A moment bootstrap for the Hubbard model with exchange on the square lattice at n = 1

Spin-½ electrons move on an infinite two-dimensional lattice. The bond vectors, in the lattice basis, are (1,0), (0,1). Each site has four bonds.

  H = Σ_bonds [−t T_ij + J S_i·S_j] + Σ_sites (U/2) q_i²,

with T_ij = Σ_σ (c†_iσ c_jσ + h.c.), q_i = n_i − 1 and S_i the spin at i. Here t = 1, J = 0.4 and U = 12. There is n = 1 electron per site, and e is the ground-state energy per site. Which families of operators raise the lower bound on e most?

Bounds on e are rounded outwards (lower ones down, upper ones up). Gaps and percentages come from the rounded bounds.

For any operators O_a, the matrix ⟨O_a† O_b⟩ is positive semidefinite. The expectation values (moments) of a ground state averaged over the symmetries of H, particle–hole included, obey this. So the least energy of all symmetric moments that do, and that have the given density, is a lower bound, which a sum of squares certifies. Sites are named by position, so 10 is the site at (1,0). The equation of motion
  [c↑(11), H] = −[c↑(01) + c↑(10) + c↑(12) + c↑(21)] + 12(n↓(11) − ½) c↑(11) + 0.2([S(01) + S(10) + S(12) + S(21)]·σ c(11))↑
suggests which O to try, with σ the Pauli matrices.

Positive density matrices on single bonds, kept throughout, give e ≥ −2.4856. At that optimum the amplitudes g = ⟨c†_i↑ c_j↑⟩ around a site have Σg² = 4 × 0.3857² ≈ 0.595, above Pauli's limit ⟨n↑⟩(1 − ⟨n↑⟩) = 0.500 × 0.500 ≈ 0.250. Operators are taken from windows: those of radius 0 to 2, counted in bonds, around the sites 00 01 02 10 11 hold 5, 14 and 27 sites. Taking as O every c_i and c†_i in the largest window gives −1.9915. That optimum has Σg² = 4 × 0.2134² ≈ 0.182. The site is empty, spin up, spin down or doubly occupied with probabilities 0.024, 0.476, 0.476 and 0.024, for which Cauchy–Schwarz allows 0.476(√0.024 + √0.024)² ≈ 0.046, so no state has these moments. Adding b_iσ = (2n_i,−σ − 1)c_iσ gives −1.1202. With windows of radius 0, 1 and 2 this bound is −1.3127, −1.1238 and −1.1202.

Upper bounds come from trial states. Uncorrelated sites, filled at random so as to minimize just the on-site terms, have energy 0. A Hartree–Fock state in a doubled cell (local spins up to 0.48, hardly any net spin) gives e ≤ −0.5100. Separate strips holding 7/8 of the bonds, in matrix-product states of bond dimension 120, give e ≤ −0.5556. A gap is the distance from a lower bound to −0.5556, relative to the energy 0.5556 gained over the uncorrelated sites.

Each round now tries every remaining family and keeps the best. One-site operators fill the window of radius 2, and the others that of radius 1, which has 19 bonds. Here a pair i, j is a bond; l is two bonds from i. Adjoints and all spin components are included. The 4-site ρ is the density matrix of the sites 00 01 10 11. A ground state also has ⟨[H, O]⟩ = 0, which is tried for number-conserving O of low degree whose equation needs no new moments. Each entry is the rise of the rounded lower bound, in percent of the distance 0.5646 from −1.1202 to the upper bound, and 0 stands for anything under 0.05.
family | new moments at first | round 1 | round 2 | round 3
{n_i, n_i², S_i, c†_i c_j} | 139 | 19.8 | 0 | 0
{c_i c_i, c_i c_j} | 53 | 0 | 0 | 0
q_i c_j | 67 | 5.5 | 0.1 | 0.2
S_i c_j | 92 | 71.9 | kept | kept
c†_i c_j c_j | 67 | 0.6 | 0 | 0.2
q_i q_j | 20 | 0 | 0 | 0
{c†_i b_j, b†_i b_j} | 272 | 0.2 | 0 | 0
S_i b_j | 92 | 64.3 | 2.0 | 2.4
c_i c_l | 86 | 0 | 0 | 0
4-site ρ | 96 | 34.2 | 2.2 | kept
⟨[H, O]⟩ = 0 | 0 | no equations | no equations | no equations
Most of what S_i b_j offered in round 1 is also supplied by S_i c_j. Most of what 4-site ρ offered in round 1 is also supplied by S_i c_j.

In the ladder each row adds to those above it. The last columns are some uncertified means at one optimum. Sums and limits use their unrounded values.
added | moments | largest matrix | seconds for this solve alone | lower bound | gap | q_i² | T_ij | S_i·S_j | Σg² | its Cauchy–Schwarz limit
bonds only | 7 | 4 | <0.1 | −2.4856 | 347% | 0.182 | 1.543 | −0.614 | 0.595 | 0.149
c_i | 15 | 27 | <0.1 | −1.9915 | 258% | 0.048 | 0.854 | −0.714 | 0.182 | 0.046
b_i | 32 | 54 | <0.1 | −1.1202 | 102% | 0.060 | 0.459 | −0.705 | 0.053 | 0.057
S_i c_j | 124 | 92 | 0.1 | −0.7143 | 29% | 0.056 | 0.382 | −0.358 | 0.036 | 0.053
4-site ρ | 214 | 92 | 0.2 | −0.7018 | 26% | 0.056 | 0.382 | −0.345 | 0.036 | 0.053
S_i b_j | 371 | 130 | 0.6 | −0.6885 | 24% | 0.054 | 0.366 | −0.353 | 0.034 | 0.051
all the others at once | 1433 | 226 | 7 | −0.6778 | 22% | 0.055 | 0.366 | −0.344 | 0.033 | 0.052
A spin with four neighbours has Σ_j S_i·S_j ≥ −1.5. In the row 'S_i c_j', a site holds a spin with probability 0.944, which allows −1.416, yet the sum is −1.431. The later rows respect this to 0.01.

From the bound −0.6885 after round 3, leaving out c_i costs 0.2249; b_i costs 0.2030; S_i c_j costs 0.0401; 4-site ρ costs 0.0143; S_i b_j costs 0.0133.

The gap 0.1222 of the best bound splits among the terms of H by the difference of their uncertified means:
term | coefficient per site | mean in the bound | in the best trial state | part of the gap
q_i² | 6 | 0.0547 | 0.0435 | −0.067
T_ij | −2 | 0.3656 | 0.2941 | 0.143
S_i·S_j | 0.8 | −0.3437 | −0.2859 | 0.046

Result: −0.6778 ≤ e ≤ −0.5556, a gap of 22%. The best mean-field energy found, −0.5100, is too high by 0.0456 to 0.1678.